Confining the equilibrium size of ²Σu⁺ in three electrons on four charges 5/4 (line)

Three electrons move in the continuum around fixed point charges: X(1), X(2), X(3) and X(4) lie on a line in that order, with spacing R. In atomic units Ĥ = h₁ + h₂ + h₃ + 1/r₁₂ + 1/r₁₃ + 1/r₂₃ + C/R, with h = −∇²/2 − (5/4)/r_X(1) − (5/4)/r_X(2) − (5/4)/r_X(3) − (5/4)/r_X(4). Here C/R is the centres' exact repulsion, so C is 3·(25/16)/1 + 2·(25/16)/2 + (25/16)/3 ≈ 6.771. The point group is D∞h, of whose rotations about the z axis only multiples of 45° are used to sort the states. E(R) is the lowest level in ²Σu⁺ (transforming like z). Where is its minimum, with the shape held fixed?

Bounds are rounded outwards (lower ones down, upper ones up), C is rounded down in the bound for small R, and each chord's constant term comes from its rounded slope. Gaps and percentages come from the printed numbers, and the gaps are rounded up.

At each size, h is replaced by certified lower bounds on its levels, and 1/r₁₂ by the smaller (Q r₁₂ Q)⁻¹ on a set Q of orbital pairs. That is Bazley's lower bound on E, and it also gives a ρ below the next level. A normalized ψ of K correlated Gaussians gives the upper bound λ, with residual r = (Ĥ − λ)ψ. For a shift c that makes Ĥ + c positive, (Ĥ − E)(Ĥ − ρ)/(Ĥ + c) ≥ 0. This weighted form of Temple's inequality puts E within the gap μ(ρ + c)/(ρ − λ) of λ, for a certified μ ≥ ⟨r|(Ĥ + c)⁻¹|r⟩, rounded up far enough to cover the rounding of λ. An uncertified scan with a small basis locates the well and guides the choice of sizes. At R = 1.85, where ρ = −1.837 and c = 8.441:

K | λ | weighted gap
16 | −2.317 | 0.0549·6.604/0.480 ≤ 0.756
32 | −2.339 | 0.0230·6.604/0.502 ≤ 0.303
64 | −2.3471 | 0.00713·6.604/0.5101 ≤ 0.0924
128 | −2.3497 | 0.00187·6.604/0.5127 ≤ 0.0241

The well's lowest upper bound is U = −2.3497, at R = 1.85. Other sizes, each with its own c, can do with fewer Gaussians where they lie well above that:

R | Bazley | ρ | K | λ | weighted gap | best lower bound L | seconds
0.95 | −1.8167 | −0.603 | 64 | −1.7352 | 0.00462·8.87/1.1322 ≤ 0.0362 | −1.7714 | 35
1.5 | −2.3626 | −1.566 | 128 | −2.3065 | 0.00159·6.921/0.7405 ≤ 0.0149 | −2.3214 | 72
1.85 | −2.3938 | −1.837 | 128 | −2.3497 | 0.00187·6.604/0.5127 ≤ 0.0241 | −2.3738 | 86
2.4 | −2.3435 | −2.036 | 128 | −2.3132 | 0.00250·6.343/0.2772 ≤ 0.0573 | −2.3435 | 74
2.9 | −2.2869 | −2.119 | 128 | −2.263 | 0.00315·6.447/0.144 ≤ 0.142 | −2.2869 | 74
3.9 | −2.2221 | −2.182 | 128 | −2.208 | 0.00331·6.982/0.026 ≤ 0.889 | −2.2221 | 59
4.2 | −2.2142 | −2.190 | 128 | −2.2043 | 0.00319·7.098/0.0143 ≤ 1.5834 | −2.2142 | 68
4.5 | −2.2142 | −2.201 | 64 | −2.199 | no bound | −2.2142 | 26
6.2 | −2.2326 | −2.233 | 16 | −2.220 | no bound | −2.2326 | 20

Scaling lengths by R turns R²Ĥ into a kinetic energy plus R times a fixed potential, so R²E is concave and lies above its chords. Between sizes a and b, R²(E − U) is therefore at least its own chord less |U|(R − a)(b − R). Give each size with L > U the reach w = R√((L − U)/|U|), rounded down. By Cauchy–Schwarz, E stays above U between two sizes whose reaches add up to more than the step between them:

R | L − U | w | w + next w, against the step
0.95 | 0.5783 | 0.471 | 0.635 > 0.55
1.5 | 0.0283 | 0.164 | —
1.85 | −0.0241 | no reach | —
2.4 | 0.0062 | 0.123 | 0.597 > 0.5
2.9 | 0.0628 | 0.474 | 1.382 > 1
3.9 | 0.1276 | 0.908 | 1.908 > 0.3
4.2 | 0.1355 | 1 | 2.08 > 0.3
4.5 | 0.1355 | 1.08 | 2.46 > 1.7
6.2 | 0.1171 | 1.38 | —

For small R, uniting the centres and dropping the electrons' repulsion (1s² 2s, charge 5) gives E ≥ −28.125 + 6.7708/R, which is at least 5.72 up to R = 0.2. Its reach there is 0.37, and 0.841 > 0.75 joins it to R = 0.95. Over R ≤ 6.2, then, E is lowest between R = 1.5 and 2.4 (±23%), which proves a local minimum. The chords there, rounded down to R²E ≥ 7.2105 − 8.2891R and 9.9527 − 9.7714R, keep E above −2.383 and −2.399, so that minimum is in [−2.399, −2.3497]. E is at least −2.2142 at R = 4.2 and down to −2.220 or less at 6.2, so a barrier separates the well from the latter size. Scaling a trial function of kinetic energy T from its own size a gives E(R) ≤ T(a/R)² + (λ − T)(a/R). That is weakest between R = 4.5 and 6.2, where T = 2.2290 and 2.3344, and keeps E below −2.145 all the way. So the barrier is between 0.1355 and 0.254 high. The minimum is between 0.0059 and 0.056 below separated centres with one 1s electron on a charge 5/4, one 1s electron on another charge 5/4 and one 1s electron on another charge 5/4 (−25/32 − 25/32 − 25/32 = −2.34375), a depth known to ±81%. Other ways of breaking up, or of changing shape, may lie lower. Bazley's bounds alone first exceed U at R = 0.95 and 2.4, going outwards.